Temple–Kato bounds from the top down for a quadratic-plus-quartic potential on the line

(a) A particle on the line has H = −d²/dx² + V with V = x⁴/5 − x²/4 (ħ²/2m = 1). E₀ < E₁ < … are its levels among even states. Starting from a crude lower bound on E₂, enclose E₁ and then E₀.
(b) As in (a), with V = x⁴/5 − x²/2.
(c) As in (a), with V = x⁴/5 − x².

Bounds are rounded outwards (lower ones down, upper ones up), and energy variances are rounded up. Gaps and percentages come from the rounded numbers as printed.

(a) By symmetry all formulas are written for x > 0.

The harmonic potential V₀ = x² has levels eₙ = 4n + 1. Since
  V − V₀ + 125/64 = x⁴/5 − 5x²/4 + 125/64 = (1/5)(x² − 25/8)² ≥ 0
min–max gives E₂ ≥ 9 − 125/64 = 451/64 > 7.

Write η for a state's mean energy and σ² for its variance. For χ = (x² − 1/2)φ with φ = e^(−x²/2), (H − 4)χ = (x⁶/5 − 27x⁴/20 + 13x²/8 − 1/2)φ. Averaging over the normalized φ², ⟨xⁿ⁺²⟩/⟨xⁿ⟩ = (n + 1)/2, so ⟨x²⟩ = 1/2, ⟨x⁴⟩ = 3/4, ⟨x⁶⟩ = 15/8, ⟨x⁸⟩ = 105/16, ⟨x¹⁰⟩ = 945/32 and ⟨x¹²⟩ = 10395/64. Then
  ‖χ‖² = ⟨x⁴ − x² + 1/4⟩ = 3/4 − 1/2 + 1/4 = 1/2
  (χ, (H − 4)χ) = ⟨x⁸/5 − 29x⁶/20 + 23x⁴/10 − 21x²/16 + 1/4⟩ = 21/16 − 87/32 + 69/40 − 21/32 + 1/4 = −7/80
  ‖(H − 4)χ‖² = ⟨x¹²/25 − 27x¹⁰/50 + 989x⁸/400 − 367x⁶/80 + 1277x⁴/320 − 13x²/8 + 1/4⟩ = 2079/320 − 5103/320 + 20769/1280 − 1101/128 + 3831/1280 − 13/16 + 1/4 = 387/640
so η₁ = 4 + (−7/80)/(1/2) = 153/40 and σ₁² = (387/640)/(1/2) − (7/40)² = 943/800. As (H − E₁)(H − 7) ≥ 0, E₁ ≥ 153/40 − (943/800)/(7 − 153/40) = 3509/1016 > 3.453.

Now E₁ ≥ 17/5 serves in Temple's inequality for the lowest level. For ψ = φ = e^(−3x²/8), (H − 3/4)ψ = (x⁴/5 − 13x²/16)φ. Averaging over the normalized φ², ⟨xⁿ⁺²⟩/⟨xⁿ⟩ = 2(n + 1)/3, so ⟨x²⟩ = 2/3, ⟨x⁴⟩ = 4/3, ⟨x⁶⟩ = 40/9 and ⟨x⁸⟩ = 560/27. Then
  (ψ, (H − 3/4)ψ) = ⟨x⁴/5 − 13x²/16⟩ = 4/15 − 13/24 = −11/40
  ‖(H − 3/4)ψ‖² = ⟨x⁸/25 − 13x⁶/40 + 169x⁴/256⟩ = 112/135 − 13/9 + 169/192 = 2293/8640
so η = 3/4 − 11/40 = 19/40 and σ² = 2293/8640 − (11/40)² < 0.19. Thus E₀ ≥ 19/40 − 0.19/(17/5 − 19/40) = 1919/4680 > 0.410.

Since E₀ ≤ 19/40, also (H − 19/40)(H − E₁) ≥ 0, and χ gives Kato's E₁ ≤ 153/40 + (943/800)/(153/40 − 19/40) = 5597/1340 < 4.177.

So 0.410 ≤ E₀ ≤ 0.475, a gap of 12% of the zero-point energy (0.531). Numerically (uncertified) E₀ ≈ 0.4532. On the same scale the lower bound misses it by 8.1%, and the upper by 4.1%. The interval 3.453 ≤ E₁ ≤ 4.177, around the numerical 3.8133, is 22% of the numerical spacing.

(b) The harmonic potential V₀ = x² has levels eₙ = 4n + 1. Since
  V − V₀ + 17/6 = x⁴/5 − 3x²/2 + 17/6 = (1/5)(x² − 15/4)² + 1/48 ≥ 0
min–max gives E₂ ≥ 9 − 17/6 = 37/6.

For χ = (x² − 1/2)φ with φ = e^(−x²/2), (H − 3)χ = (x⁶/5 − 8x⁴/5 + 11x²/4 − 1)φ. Averaging over the normalized φ², ⟨xⁿ⁺²⟩/⟨xⁿ⟩ = (n + 1)/2, so ⟨x²⟩ = 1/2, ⟨x⁴⟩ = 3/4, ⟨x⁶⟩ = 15/8, ⟨x⁸⟩ = 105/16, ⟨x¹⁰⟩ = 945/32 and ⟨x¹²⟩ = 10395/64. Then
  ‖χ‖² = ⟨x⁴ − x² + 1/4⟩ = 3/4 − 1/2 + 1/4 = 1/2
  (χ, (H − 3)χ) = ⟨x⁸/5 − 17x⁶/10 + 71x⁴/20 − 19x²/8 + 1/2⟩ = 21/16 − 51/16 + 213/80 − 19/16 + 1/2 = 1/10
  ‖(H − 3)χ‖² = ⟨x¹²/25 − 16x¹⁰/25 + 183x⁸/50 − 46x⁶/5 + 861x⁴/80 − 11x²/2 + 1⟩ = 2079/320 − 189/10 + 3843/160 − 69/4 + 2583/320 − 11/4 + 1 = 11/16
so η₁ = 3 + (1/10)/(1/2) = 16/5 and σ₁² = (11/16)/(1/2) − (1/5)² = 267/200. As (H − E₁)(H − 37/6) ≥ 0, E₁ ≥ 16/5 − (267/200)/(37/6 − 16/5) = 11/4 = 2.75.

Now E₁ ≥ 8/3 serves in Temple's inequality for the lowest level. For ψ = φ = e^(−3x²/8), (H − 3/4)ψ = (x⁴/5 − 17x²/16)φ. Averaging over the normalized φ², ⟨xⁿ⁺²⟩/⟨xⁿ⟩ = 2(n + 1)/3, so ⟨x²⟩ = 2/3, ⟨x⁴⟩ = 4/3, ⟨x⁶⟩ = 40/9 and ⟨x⁸⟩ = 560/27. Then
  (ψ, (H − 3/4)ψ) = ⟨x⁴/5 − 17x²/16⟩ = 4/15 − 17/24 = −53/120
  ‖(H − 3/4)ψ‖² = ⟨x⁸/25 − 17x⁶/40 + 289x⁴/256⟩ = 112/135 − 17/9 + 289/192 = 3853/8640
so η = 3/4 − 53/120 = 37/120 and σ² = 3853/8640 − (53/120)² < 0.251. Thus E₀ ≥ 37/120 − 0.251/(8/3 − 37/120) > 0.201.

Since E₀ ≤ 37/120, also (H − 37/120)(H − E₁) ≥ 0, and χ gives Kato's E₁ ≤ 16/5 + (267/200)/(16/5 − 37/120) = 6353/1735 < 3.662.

So 0.201 ≤ E₀ ≤ 0.309, a gap of 19% of the zero-point energy (0.568). Numerically (uncertified) E₀ ≈ 0.2551. On the same scale the lower bound misses it by 9.5%, and the upper by 9.5%. The interval 2.750 ≤ E₁ ≤ 3.662, around the numerical 3.2374, is 31% of the numerical spacing. Note that η₁ ≈ 3.2000 lies below E₁, so it is no upper bound.

(c) The harmonic potential V₀ = x² has levels eₙ = 4n + 1. Since
  V − V₀ + 5 = x⁴/5 − 2x² + 5 = (1/5)(x² − 5)² ≥ 0
min–max gives E₂ ≥ 9 − 5 = 4.

For χ = (x² − 1)φ with φ = e^(−x²/2), (H − 2)χ = (x⁶/5 − 11x⁴/5 + 5x² − 1)φ. Averaging over the normalized φ², ⟨xⁿ⁺²⟩/⟨xⁿ⟩ = (n + 1)/2, so ⟨x²⟩ = 1/2, ⟨x⁴⟩ = 3/4, ⟨x⁶⟩ = 15/8, ⟨x⁸⟩ = 105/16, ⟨x¹⁰⟩ = 945/32 and ⟨x¹²⟩ = 10395/64. Then
  ‖χ‖² = ⟨x⁴ − 2x² + 1⟩ = 3/4 − 1 + 1 = 3/4
  (χ, (H − 2)χ) = ⟨x⁸/5 − 12x⁶/5 + 36x⁴/5 − 6x² + 1⟩ = 21/16 − 9/2 + 27/5 − 3 + 1 = 17/80
  ‖(H − 2)χ‖² = ⟨x¹²/25 − 22x¹⁰/25 + 171x⁸/25 − 112x⁶/5 + 147x⁴/5 − 10x² + 1⟩ = 2079/320 − 2079/80 + 3591/80 − 42 + 441/20 − 5 + 1 = 463/320
so η₁ = 2 + (17/80)/(3/4) = 137/60 and σ₁² = (463/320)/(3/4) − (17/60)² = 416/225. As (H − E₁)(H − 4) ≥ 0, E₁ ≥ 137/60 − (416/225)/(4 − 137/60) = 497/412 > 1.206.

Now E₁ ≥ 6/5 serves in Temple's inequality for the lowest level. For ψ = (1 + x²)φ with φ = e^(−x²/2), Hψ = (x⁶/5 − 9x⁴/5 + 3x² − 1)φ. With the same moments,
  ‖ψ‖² = ⟨x⁴ + 2x² + 1⟩ = 3/4 + 1 + 1 = 11/4
  (ψ, Hψ) = ⟨x⁸/5 − 8x⁶/5 + 6x⁴/5 + 2x² − 1⟩ = 21/16 − 3 + 9/10 + 1 − 1 = −63/80
  ‖Hψ‖² = ⟨x¹²/25 − 18x¹⁰/25 + 111x⁸/25 − 56x⁶/5 + 63x⁴/5 − 6x² + 1⟩ = 2079/320 − 1701/80 + 2331/80 − 21 + 189/20 − 3 + 1 = 263/320
so η = (−63/80)/(11/4) = −63/220 and σ² = (263/320)/(11/4) − (63/220)² = 656/3025. Thus E₀ ≥ −63/220 − (656/3025)/(6/5 + 63/220) = −2827/6540 > −0.433.

Since E₀ ≤ −63/220, also (H + 63/220)(H − E₁) ≥ 0, and χ gives Kato's E₁ ≤ 137/60 + (416/225)/(137/60 + 63/220) = 3183/1060 < 3.003.

So −0.433 ≤ E₀ ≤ −0.286, a gap of 16% of the zero-point energy (0.942). Numerically (uncertified) E₀ ≈ −0.3082. On the same scale the lower bound misses it by 13%, and the upper by 2.4%. The interval 1.206 ≤ E₁ ≤ 3.003, around the numerical 2.0204, is 77% of the numerical spacing.